Anticommutation bounds for the XY model on a 13-site fragment of the body-centred cubic lattice

With Pauli matrices X, Y, Z on 13 sites, H is the sum of
3XᵢXⱼ + YᵢYⱼ on i–j = 1–3, 1–4, 2–5, 2–6, 3–7, 4–7, 5–8, 6–8, 7–10, 7–11, 8–9, 8–10, 9–12, 10–12, 10–13, 11–13
Bound its lowest eigenvalue E₀.

Bounds, including those on the stars' eigenvalues, are rounded outwards (lower ones down, upper ones up). Percentages come from the printed bounds.

The 32 terms alone give E₀ ≥ −16×3 − 16×1 = −64. If strings P anticommute in pairs, (Σ cP)² = Σ c². Split H into such groups, and add up their minima:
  3X₁X₃ + Y₃Y₇ ≥ −√10
  Y₁Y₃ + 3X₁X₄ ≥ −√10
  Y₁Y₄ + 3X₄X₇ ≥ −√10
  3X₂X₅ + Y₂Y₆ ≥ −√10
  Y₂Y₅ + 3X₂X₆ ≥ −√10
  3X₃X₇ + Y₇Y₁₀ ≥ −√10
  Y₄Y₇ + 3X₇X₁₁ ≥ −√10
  3X₅X₈ + Y₆Y₈ ≥ −√10
  Y₅Y₈ + 3X₆X₈ ≥ −√10
  3X₇X₁₀ + Y₇Y₁₁ ≥ −√10
  3X₈X₉ + Y₈Y₁₀ ≥ −√10
  Y₈Y₉ + 3X₉X₁₂ ≥ −√10
  3X₈X₁₀ + Y₁₀Y₁₂ ≥ −√10
  Y₉Y₁₂ + 3X₁₀X₁₂ ≥ −√10
  3X₁₀X₁₃ + Y₁₁Y₁₃ ≥ −√10
  Y₁₀Y₁₃ + 3X₁₁X₁₃ ≥ −√10
So E₀ ≥ −16×√10 ≥ −50.597.

Or split H into stars, each with half of each of one site's bonds. Their lowest eigenvalues are at least −3.163 for {1…6,9,11,12,13} and −6.114 for {7,8,10}, so E₀ ≥ −49.972.

From above, take a stabilizer state with X₁X₃ = X₁X₄ = X₂X₅ = X₂X₆ = X₃X₇ = X₅X₈ = X₇X₁₀ = X₇X₁₁ = X₈X₉ = X₈X₁₀ = X₉X₁₂ = X₁₀X₁₃ = −1. Then X₄X₇ = X₁X₃·X₁X₄·X₃X₇ = −1, X₆X₈ = X₂X₅·X₂X₆·X₅X₈ = −1, X₁₀X₁₂ = X₈X₉·X₈X₁₀·X₉X₁₂ = −1 and X₁₁X₁₃ = X₇X₁₀·X₇X₁₁·X₁₀X₁₃ = −1. The other 16 terms average 0, as each anticommutes with one of these (Y₁Y₃ with X₁X₄, Y₁Y₄ with X₁X₃, Y₂Y₅ with X₂X₆, Y₂Y₆ with X₂X₅, Y₃Y₇ with X₁X₃, Y₄Y₇ with X₁X₄, Y₅Y₈ with X₂X₅, Y₆Y₈ with X₂X₆, …). So E₀ ≤ −16×3 = −48.

A Lanczos vector on 8192 states certifies E₀ ≤ −48.90718. Relative to that upper bound, the groups are 3.5% off, the stars 2.2% and the stabilizer state 1.9%. A moment bound minimizes ⟨H⟩ requiring only ⟨O†O⟩ ≥ 0, for O in the span of 1 and:
  the 39 single Paulis (93 moments after symmetry): no gain over −64
  the 32 terms, knowing only which anticommute (Lovász): E₀ ≥ −50.597, 3.5% off
  the terms, with their true products (138 moments): E₀ ≥ −50.597, 3.5% off
  + all strings on a site or bond (609 moments, 0.5 s): E₀ ≥ −49.117, 0.43% off
  + products of touching terms (1300 moments, 3 s): E₀ ≥ −48.9154, 0.017% off
  + products of any two terms (4332 moments, 160 s): E₀ ≥ −48.9073, <0.001% off

Uncertified means of each type of term:
term | Lovász | last relaxation | a ground state
XX | −0.949 | −0.980 | −0.980
YY | −0.316 | −0.116 | −0.116